The equation of state of the extended Hubbard model on a chain with four-rings and four sites per cell

Spin-½ electrons move on an infinite one-dimensional lattice with sites A, B, C and D in each cell. Each cell's bonds, with the far end's cell offset in brackets, are of four types:
  α: A–D
  β: B–C, C–B(1)
  γ: B–D
  δ: B–D(1), D–B(1)
Coordination numbers are 1 for A, 5 for B, 2 for C, and 4 for D.

  H = Σ_bonds [−t T_ij + V n_i n_j] + Σ_sites U d_i,

with T_ij = Σ_σ (c†_iσ c_jσ + h.c.), n_i = n_i↑ + n_i↓ and d_i = n_i↑ n_i↓. Here t = 1, V = 1 and U = 2. Let e(n) be the ground-state energy per site at n electrons per site. What do bounds on it prove about the chemical potential, the charge gap at n = 5/4 and phase separation?

Bounds are rounded outwards (lower ones down, upper ones up), and the lines' intercepts down. Percentages come from the printed numbers.

Lower bounds come from Anderson's argument. In a symmetry-averaged state equivalent terms have equal means, so one cell of H − μ Σ n_i has the same mean as any cluster operator h with the same total coefficient for each type of term. That mean is at least the lowest level of h over all particle numbers, or the sum of these if several clusters share h. The coefficients are optimized on the sites B0 C0 D0 B1 (I) and A0 B0 D0 B1 (II), and then on A0 B0 C0 D0 A1 B1 D1, in 0.6 s a point. Sites are named by position, so B1 is site B of cell 1. Upper bounds are from matrix-product states of bond dimension up to 56. The gap between the two is given relative to the energy that the upper bound gains over uncorrelated sites, filled at random so as to minimize just the on-site terms.

At n = 5/4, with sites numbered from 1 as listed, the coefficients on four sites, at μ = 3.92, round to
  h on I = −0.77 T_12 − 1.23 T_24 − 0.53 T_13 − 1.48 T_34 + 0.48 d_1 + 1.01 d_4 + 2 d_2 + 0.11 d_3 + 0.56 n_1 n_2 + 1.44 n_2 n_4 + 0.23 n_1 n_3 + 0.78 n_3 n_4 − 1.15 n_1 − 1.27 n_4 − 3.92 n_2 + 0.25 n_3.
  h on II = −T_13 − 0.47 T_23 − 0.52 T_34 + 2 d_1 − 0.06 d_2 + 0.57 d_4 + 1.89 d_3 + n_1 n_3 + 0.77 n_2 n_3 + 1.22 n_3 n_4 − 3.92 n_1 − 0.51 n_2 − 0.99 n_4 − 4.17 n_3.
With 0, 1, 2, … electrons the lowest levels are about 0.00, −4.64, −7.77, −8.065, −8.065, −7.48, −6.48, −1.96, 3.46 on I; 0.00, −5.12, −8.85, −9.672, −9.673, −9.48, −9.48, −6.96, −2.82 on II. The proved minima give e ≥ [−8.0652 − 9.6729 + 3.92 × 5]/4 ≥ 0.465.

The table's other lower bounds, including all those on 7 sites, come from separate certificates that are not shown. Unless stated otherwise, what follows uses the better lower bound in each row. Each certificate holds at every density, as a line of slope μ below e(n).
n | lower bound, 4 sites | lower bound, 7 sites | upper bound | uncorrelated sites | gap | the better bound's line
1/8 | −0.463 | −0.463 | −0.410 | 0.023 | 12% | −0.001 − 3.702n
1/4 | −0.834 | −0.813 | −0.626 | 0.094 | 26% | −0.135 − 2.714n
1/2 | −1.222 | −0.948 | −0.671 | 0.375 | 26% | −0.983 + 0.07n
3/4 | −0.950 | −0.757 | −0.472 | 0.844 | 22% | −1.856 + 1.465n
1 | −0.385 | −0.225 | −0.024 | 1.500 | 13% | −3.471 + 3.246n
5/4 | 0.465 | 0.663 | 0.885 | 2.844 | 11% | −4.971 + 4.507n
3/2 | 1.840 | 1.908 | 2.124 | 4.375 | 9.6% | −12.804 + 9.808n
13/8 | 3.041 | 3.141 | 3.356 | 5.211 | 12% | −14.312 + 10.74n
7/4 | 4.494 | 4.500 | 4.693 | 6.094 | 14% | −19.071 + 13.469n
Exactly, e(0) = 0 and e(2) = 8.

Since e is convex, its slopes on either side of n lie between those of any chords to a lower and a higher density. The best chords give:
  n = 1/8: μ ≥ (−0.463 − 0)/0.125 ≥ −3.71 and μ ≤ (−0.626 + 0.463)/0.125 ≤ −1.30
  n = 1/4: μ ≥ (−0.813 + 0.410)/0.125 ≥ −3.23 and μ ≤ (−0.671 + 0.813)/0.25 ≤ 0.57
  n = 1/2: μ ≥ (−0.948 + 0.626)/0.25 ≥ −1.29 and μ ≤ (−0.024 + 0.948)/0.5 ≤ 1.85
  n = 3/4: μ ≥ (−0.757 + 0.626)/0.5 ≥ −0.27 and μ ≤ (−0.024 + 0.757)/0.25 ≤ 2.94
  n = 1: μ ≥ (−0.225 + 0.472)/0.25 ≥ 0.98 and μ ≤ (0.885 + 0.225)/0.25 ≤ 4.44
  n = 5/4: μ ≥ (0.663 + 0.024)/0.25 ≥ 2.74 and μ ≤ (2.124 − 0.663)/0.25 ≤ 5.85
  n = 3/2: μ ≥ (1.908 − 0.885)/0.25 ≥ 4.09 and μ ≤ (4.693 − 1.908)/0.25 ≤ 11.14
  n = 13/8: μ ≥ (3.141 − 2.124)/0.125 ≥ 8.13 and μ ≤ (4.693 − 3.141)/0.125 ≤ 12.42
  n = 7/4: μ ≥ (4.500 − 2.124)/0.25 ≥ 9.50 and μ ≤ (8 − 4.500)/0.25 ≤ 14.00
The charge gap at n = 5/4, the jump of the slope, is at most 5.85 − 2.74 = 3.11. Chords cannot show that it is positive.

If two densities coexist, e is linear between them. That rules out these pairs, and any that enclose them:
  0 and 1/4: mixed with weights 1/2 and 1/2, they have energy at least −0.407, but e(1/8) ≤ −0.410;
  1/8 and 1/2: mixed with weights 2/3 and 1/3, they have energy at least −0.625, but e(1/4) ≤ −0.626;
  1/4 and 1: mixed with weights 2/3 and 1/3, they have energy at least −0.617, but e(1/2) ≤ −0.671;
  1/2 and 5/4: mixed with weights 1/3 and 2/3, they have energy at least 0.126, but e(1) ≤ −0.024;
  3/4 and 3/2: mixed with weights 2/3 and 1/3, they have energy at least 0.131, but e(1) ≤ −0.024;
  5/4 and 13/8: mixed with weights 1/3 and 2/3, they have energy at least 2.315, but e(3/2) ≤ 2.124;
  13/8 and 2: mixed with weights 2/3 and 1/3, they have energy at least 4.760, but e(7/4) ≤ 4.693.

At a given μ the density minimizes e − μn. A line a + sn and a trial value Φ of e − μn then require a + (s − μ)n ≤ Φ.
  At μ = −0.5 the state with n = 1/4 reaches −0.501, so n ≥ (−0.501 + 0.135)/(−2.714 + 0.5) ≥ 0.16 and n ≤ (−0.501 + 1.856)/(1.465 + 0.5) ≤ 0.69.
  At μ = 3 the state with n = 1 reaches −3.024, so n ≥ (−3.024 + 1.856)/(1.465 − 3) ≥ 0.76 and n ≤ (−3.024 + 4.971)/(4.507 − 3) ≤ 1.30.
  At μ = 6.5 the state with n = 3/2 reaches −7.626, so n ≥ (−7.626 + 4.971)/(4.507 − 6.5) ≥ 1.33 and n ≤ (−7.626 + 12.804)/(9.808 − 6.5) ≤ 1.57.
  At μ = 10 the state with n = 13/8 reaches −12.894, so n ≥ (−12.894 + 4.971)/(4.507 − 10) ≥ 1.44 and n ≤ (−12.894 + 19.071)/(13.469 − 10) ≤ 1.79.